Pairing of 19 active neutrons in the orbits above ¹⁰⁰Sn: quasi-spin bounds

Above a frozen core, the model keeps five levels (d5/2, g7/2, s1/2, d3/2, h11/2) at ε = 0, 0.2, 2.4, 2.6, 3 MeV, with room for 3, 4, 1, 2, 6 time-reversed pairs. Of the 19 neutrons, one in d5/2 stays unpaired (seniority 1), and its fixed energy 0 is left out. With p_j pairs in level j, and S₊ = Σ S_j₊ creating a pair in any state,
H = 0.4 p₂ + 4.8 p₃ + 5.2 p₄ + 6 p₅ − G S₊S₋, G = 1 MeV.
Bound the lowest energy E in this sector.

Bounds are rounded outwards (lower ones down, upper ones up), and the terms that go into them to the safe side. Gaps come from the printed numbers, unless stated otherwise.

Blocking leaves Ω = 2, 4, 1, 2, 6 places for 9 pairs. The levels are quasi-spins 1, 2, 1/2, 1, 3, with S_j₊S_j₋ = p_j(Ω_j − p_j + 1). The Fermi sea p = (2, 4, 1, 2, 0) gives E ≤ 16.8 − 1·(2·1 + 4·1 + 1·1 + 2·1) = 7.8. The total quasi-spin is ≤ 15/2, so its Casimir gives S₊S₋ ≤ 9·7 = 63 and E ≥ 16.8 − 1·63 = −46.2. The state φ that attains 63 fills each level to 3/5, and has energy (3/5)·52.8 − 63 ≤ −31.3.

Pair vibrations (RPA). Close the lowest two levels, with six pairs and energy 1.6. Let b = S_j₋/√Ω_j above and S_j₊/√Ω_j below. Then b†b is at most the number of excitations and [b, b†] ≤ 1, so Bogoliubov's sum of squares for true bosons, if stable, still bounds H from below. Give the bosons the coupling 0.14, and bound the other 0.86 of G by the Casimir. The modes solve
2/z + 4/(z − 0.4) + 1/(4.8 − z) + 2/(5.2 − z) + 6/(6 − z) = 1/0.14.
At z = 3.89 the left side is at most 0.515 + 1.147 + 1.099 + 1.527 + 2.844 < 1/0.14, so this chemical potential is stable, and the roots below that are ≤ 0.11 and 1.51. Their shifts from the closed levels give the zero-point energy, and the three extra pairs count at the chemical potential, so E ≥ 1.6 + 3·3.89 − (0.11 − 0) − (1.51 − 0.4) − 0.86·63 ≥ −42.2.

Schur complement. The state φ draws 9 of 15 places without replacement, so its energy variance is (9·6/14)·[293.76/15 − (52.8/15)²] ≤ 27.75. Orthogonal to φ the quasi-spin is ≤ 13/2, so S₊S₋ ≤ 8·6 and H ≥ 16.8 − 1·48 = −31.2. The lower root of (−31.32 − E)(−31.2 − E) = 27.75 gives E ≥ −36.53.

Barta. No off-diagonal element of H is positive, so E is at least the least local energy Hψ/ψ of any ψ > 0. With the amplitude Π x_j^p_j on each placement of the 9 pairs, Hψ/ψ = Σ 2ε_j p_j − G[9 + (Σ p_j/x_j)(Σ (Ω_j − p_j) x_j)]. For x = 1, 1, 0.758, 0.737, 0.693, the five lowest of the 76 fillings p and the highest are
(0, 0, 1, 2, 6): 51.2 − 1·(9 + 12.691·6) ≥ −33.95
(2, 4, 1, 0, 2): 18.4 − 1·(9 + 10.206·4.246) ≥ −33.94
(2, 4, 0, 0, 3): 19.6 − 1·(9 + 10.3291·4.311) ≥ −33.93
(2, 4, 1, 1, 1): 17.6 − 1·(9 + 10.12·4.202) ≥ −33.93
(2, 4, 1, 2, 0): 16.8 − 1·(9 + 10.033·4.158) ≥ −33.92
(0, 4, 1, 2, 2): 28.8 − 1·(9 + 10.919·4.772) ≥ −32.31
So E ≥ −33.95.

Two-level pieces. Write H as a sum of four pieces, each with one step of the spectrum and a share of G, so that E is at least the sum of their minima. With q pairs above level k, a piece is tridiagonal in q, for two quasi-spins that Perron–Frobenius makes maximal.
k | piece | quasi-spins | q | lowest ≥
1 | 0.4 q − 0.04 S₊S₋ | 1, 13/2 | 7 to 9 | 0.499
2 | 4.4 q − 0.75 S₊S₋ | 3, 9/2 | 3 to 9 | −25.049
3 | 0.4 q − 0.07 S₊S₋ | 7/2, 4 | 2 to 8 | −2.636
4 | 0.8 q − 0.14 S₊S₋ | 9/2, 3 | 0 to 6 | −6.227
Piece 1 has diagonal (0.76, 1.2, 1.8) and off-diagonal −0.04·(√96, √90). Shifted by −0.499, its pivots are 0.261, 0.112, 0.021 > 0.
Piece 2 has diagonal (−7.05, −7.9, −5.75, −0.6, 7.55, 18.7, 32.85) and off-diagonal −0.75·(12, √250, √288, √252, √160, √54). Shifted by 25.049, its pivots are 18.0, 12.6, 8.18, 4.65, 2.10, 0.899, 24 > 0.
Piece 3 has diagonal (−0.67, −0.9, −0.85, −0.52, 0.09, 0.98, 2.15) and off-diagonal −0.07·(√126, √240, √300, √288, √210, √96). Shifted by 2.636, its pivots are 1.97, 1.42, 0.959, 0.583, 0.306, 0.252, 2.9 > 0.
Summing all four, E ≥ −33.413.

The projected BCS state (S₁₊ + 0.98 S₂₊ + 0.73 S₃₊ + 0.71 S₄₊ + 0.67 S₅₊)⁹|blocked⟩/9! has a squared norm of about 98.0, the t⁹ coefficient of (1 + t)² (1 + 0.9604 t)⁴ (1 + 0.5329 t) (1 + 0.5041 t)² (1 + 0.4489 t)⁶. It has ⟨p⟩ ≈ 1.43, 2.82, 0.561, 1.09, 3.09 and, from unrounded values, Σ 2ε_j⟨p_j⟩ ≤ 28.0567 and ⟨S₊S₋⟩ ≥ 61.1913, so E ≤ 28.0567 − 1·61.1913 ≤ −33.134. Barta's least and greatest local energies Hψ/ψ for a converged ψ > 0 (76 components, 20 ms) give −33.136 ≤ E ≤ −33.135, with ⟨p⟩ ≈ 1.43, 2.82, 0.561, 1.09, 3.10. That upper bound is a gain of 40.935 MeV on the sea, of which this projected state misses 0.0024%.

The column G = 1 gives the gap from each lower bound above to −33.135, as a share of that gain. The other two use their own gains, and retuned, unrounded bounds.
method | G = 0.25 | G = 1 | G = 4 | time
Casimir | 172% | 32% | 7.2% | <1 ms
bosons | 89% | 22% | 5.1% | 0.1 s
Schur | 139% | 8.3% | 0.073% | <1 ms
Barta | 19% | 2.0% | 0.12% | 30 ms
two-level pieces | 14% | 0.68% | 0.035% | 80 ms